The hyperfine ground state of a trapped electron with 76 nuclei

A spin 1/2, S₁, has H = Σ A S₁·I (model values, MHz) with 6 × ¹⁹F (I = 1/2, A = 15), 6 × ²³Na (I = 3/2, A = 12), 8 × ²³Na (I = 3/2, A = 10), 8 × ³⁹K (I = 3/2, A = 6), 24 × ³⁹K (I = 3/2, A = 5) and 24 × ¹⁹F (I = 1/2, A = 2). Bound the lowest energy E₀.

Bounds are rounded outwards (lower ones down, upper ones up), term by term in the sums for δ. Errors come from the printed bounds.

E₀ is at least the sum of the minima of H's parts, and for spins a ≤ b a dot product lies between −a(b+1) and ab. Nucleus by nucleus, E₀ ≥ −6×15×(1/2)×(1/2 + 1) − 6×12×(1/2)×(3/2 + 1) − 8×10×(1/2)×(3/2 + 1) − 8×6×(1/2)×(3/2 + 1) − 24×5×(1/2)×(3/2 + 1) − 24×2×(1/2)×(1/2 + 1) = −503.5.

Call the groups' total spins S₂ to S₇. A star of bonds has no sign problem, so by Perron–Frobenius the ground state has each at its largest size, K = 6×1/2 = 3 for S₂, 6×3/2 = 9 for S₃, 8×3/2 = 12 for S₄, 8×3/2 = 12 for S₅, 24×3/2 = 36 for S₆ and 24×1/2 = 12 for S₇. Lieb–Mattis gives its total spin, S = |3 + 9 + 12 + 12 + 36 + 12 − 1/2| = 167/2. The collinear state gives E₀ ≤ −(1/2)×(15×3 + 12×9 + 10×12 + 6×12 + 5×36 + 2×12) = −274.5, and group by group E₀ ≥ −15×(1/2)×(3 + 1) − 12×(1/2)×(9 + 1) − 10×(1/2)×(12 + 1) − 6×(1/2)×(12 + 1) − 5×(1/2)×(36 + 1) − 2×(1/2)×(12 + 1) = −299.5.

Slice the couplings into nested layers, each with one coupling to a sum of spins S(…):
  3 S₁·S₂ ≥ −3×(1/2)×(3 + 1) = −6
  2 S₁·S(2,3) ≥ −2×(1/2)×(12 + 1) = −13
  4 S₁·S(2,3,4) ≥ −4×(1/2)×(24 + 1) = −50
  S₁·S(2,3,4,5) ≥ −1×(1/2)×(36 + 1) = −18.5
  3 S₁·S(2…6) ≥ −3×(1/2)×(72 + 1) = −109.5
  2 S₁·S(2…7) ≥ −2×(1/2)×(84 + 1) = −85
So E₀ ≥ −282.

For spin 1/2 and A > 0 the ground state has every group up and the central spin down, mixed with single flip-flops. Its energy is −ΣAK/2 − δ, where the secular equation reads δ = Σ A²K/(2ΣAK + 2δ − A). Here 2ΣAK = 1098 and A²K = 15²×3 = 675, 12²×9 = 1296, 10²×12 = 1200, 6²×12 = 432, 5²×36 = 900, 2²×12 = 48. The right side falls with δ, so upper and lower bounds alternate, starting from half the largest A:
  δ ≤ 7.5 gives δ ≥ 675/1098 + 1296/1101 + 1200/1103 + 432/1107 + 900/1108 + 48/1111 ≥ 0.614 + 1.177 + 1.087 + 0.39 + 0.812 + 0.043 = 4.123
  δ ≥ 4.123 gives δ ≤ 675/1091.246 + 1296/1094.246 + 1200/1096.246 + 432/1100.246 + 900/1101.246 + 48/1104.246 ≤ 0.619 + 1.185 + 1.095 + 0.393 + 0.818 + 0.044 = 4.154
So E₀ ≥ −(1098/4 + 4.154) = −278.654, and E₀ ≤ −278.623.

From above, couple spins of sizes a and b to c (a ⊗ b → c), step by step. In a coupled state Sᵢ acts as gᵢS(X) (projection theorem), with g = 1 at first. Joining X to Y adds the energy G times the product S(X)·S(Y), where G = Σ A gᵢgⱼ over the bonds between them:
  Align S(2…6) to 72: g = 1/24 for spin 3, 1/8 for spin 9, 1/6 for spin 12 and 1/2 for spin 36.
  S₁ with S(2…6), 1/2 ⊗ 72 → 143/2: product (5183.75 − 0.75 − 5256)/2 = −36.5, G = 15×(1/24) + 12×(1/8) + 10×(1/6) + 6×(1/6) + 5×(1/2) = 175/24, energy −12775/48; g scales by (0.75 − 36.5)/5183.75 = −1/145 and 146/145.
  S(1…6) with S₇, 143/2 ⊗ 12 → 167/2: product (7055.75 − 5183.75 − 156)/2 = 858, G = 2×(−1/145) = −2/145, energy −1716/145.
So E₀ ≤ −12775/48 − 1716/145 < −277.98, with S = 167/2.

Diagonalizing 7 states certifies −278.6508 ≤ E₀ ≤ −278.6507 MHz. Measured from the upper end, and relative to the 4.1507 that it gains below the collinear state, the errors are 5417% for nuclei, 502% for groups, 81% for layers, 0.080% for δ's lower bound on E₀ and 16% for the coupled state. At total Sᶻ = 167/2, ⟨Sᶻ⟩ ≈ −0.492 for S₁, 2.999 for S₂, 8.998 for S₃, 11.998 for S₄, 11.999 for S₅, 35.999 for S₆ and 12.000 for S₇, which add up to it apart from rounding.